Torsional levels of 4-chlorothiophenol

Let φ be the C–C–S–H dihedral angle of 4-chlorothiophenol (SMILES Sc1ccc(Cl)cc1). In cm⁻¹, on 2π-periodic functions,

H = −F d²/dφ² + V, F = 9.65, V = 96 − 109 cos 2φ + 8 cos 4φ + 5 cos 6φ.

V was fitted to MP2/def2-TZVP energies along a relaxed scan (rms error 0.5 cm⁻¹), and F to the inverse reduced moment of inertia; the rounded numbers define H. Let E₀ < E₁ < … be the levels whose states are even in φ and have period π. Bound the ground level E₀ and the spacings above it, and find what they prove about the shape of 4-chlorothiophenol. All claims are about this model, not about experiment.

Bounds, including derived ones, the tabulated min U and any figure marked "at least", are rounded outwards (lower ones down, upper ones up). Percentages come from the printed numbers.

Between 0° and 90°, V peaks at 90° (208.0). The well at 0° has V = 0.00 and V″ = 128.00, so its harmonic quantum is √(2·9.65·128.00) = 49.70 and its harmonic ground level 24.85.

For any S(φ), Barta's inequality with exp S gives E₀ ≥ min U, where U = V − 9.65(S″ + S′²). A cosine series S makes U a polynomial in cos 2φ, whose minimum is checked by Sturm's theorem.

S = 0.8 cos 2φ gives U ≈ 83.65 − 78.12 cos 2φ + 20.35 cos 4φ + 5.00 cos 6φ, with the minimum 24.78 at 21°.

S = 1.3646 cos 2φ − 0.1274 cos 4φ gives a U with the minima 33.003 at 0° and 32.992 at 32°.

S = 1.4505 cos 2φ − 0.1599 cos 4φ + 0.0061 cos 6φ gives a U with the minima 33.329 at 12° and 33.328 at 42°.

cosines in S | best min U found | distance to the upper bound 33.756424, relative to the zero-point energy 33.8 | time
1 | 24.7 | 27% | 80 ms
2 | 32.99 | 2.3% | 100 ms
3 | 33.32 | 1.3% | 100 ms
4 | 33.58 | 0.52% | 200 ms
6 | 33.707 | 0.15% | 300 ms
8 | 33.739 | 0.052% | 500 ms
12 | 33.7546 | 0.0054% | 900 ms

Excited levels need another argument. Keep cos mφ for even m ≤ M. Within the omitted waves H ≥ 9.65m², and only the first 3 of them couple back, so a finite matrix bounds every level from below. That floor passes E₁ only from m ≈ √(170.4/9.65) = 4.2. The upper ends are Ritz values, and the results after this table use M = 14. Rows that would repeat the one above are left out.

M | E₀ | E₁ | time
6 | [33.7556, 33.7617] | [170.425, 170.438] | 6 ms
8 | [33.75639, 33.75667] | [170.4279, 170.4309] | 6 ms
10 | [33.756422, 33.756424] | [170.42823, 170.42834] | 5 ms
12 | [33.756423, 33.756424] | [170.428238, 170.428239] | 6 ms

In this table Barta's bound with 4 cosines is passed at M = 6. The lowest harmonic level, 24.85, is too low by at least 8.9.

With E₁ in [170.428238, 170.428239], the spacing E₁ − E₀ is 136.67 to 136.68. The same truncation works in the other sectors, where the bounds are subtracted before rounding. Among sin mφ with even m, the lowest level is 73.201 to 73.202 above E₀. Among cos mφ with odd m, the lowest level is 0.075857 to 0.075858 above E₀. Among sin mφ with odd m, the lowest level is 71.775 to 71.776 above E₀. E₀ is about 174.2 below the lowest peak, at 90°.

Gaps and ratios use the printed bounds unless stated. Intermediate decimals and uncertified values are each rounded from full precision.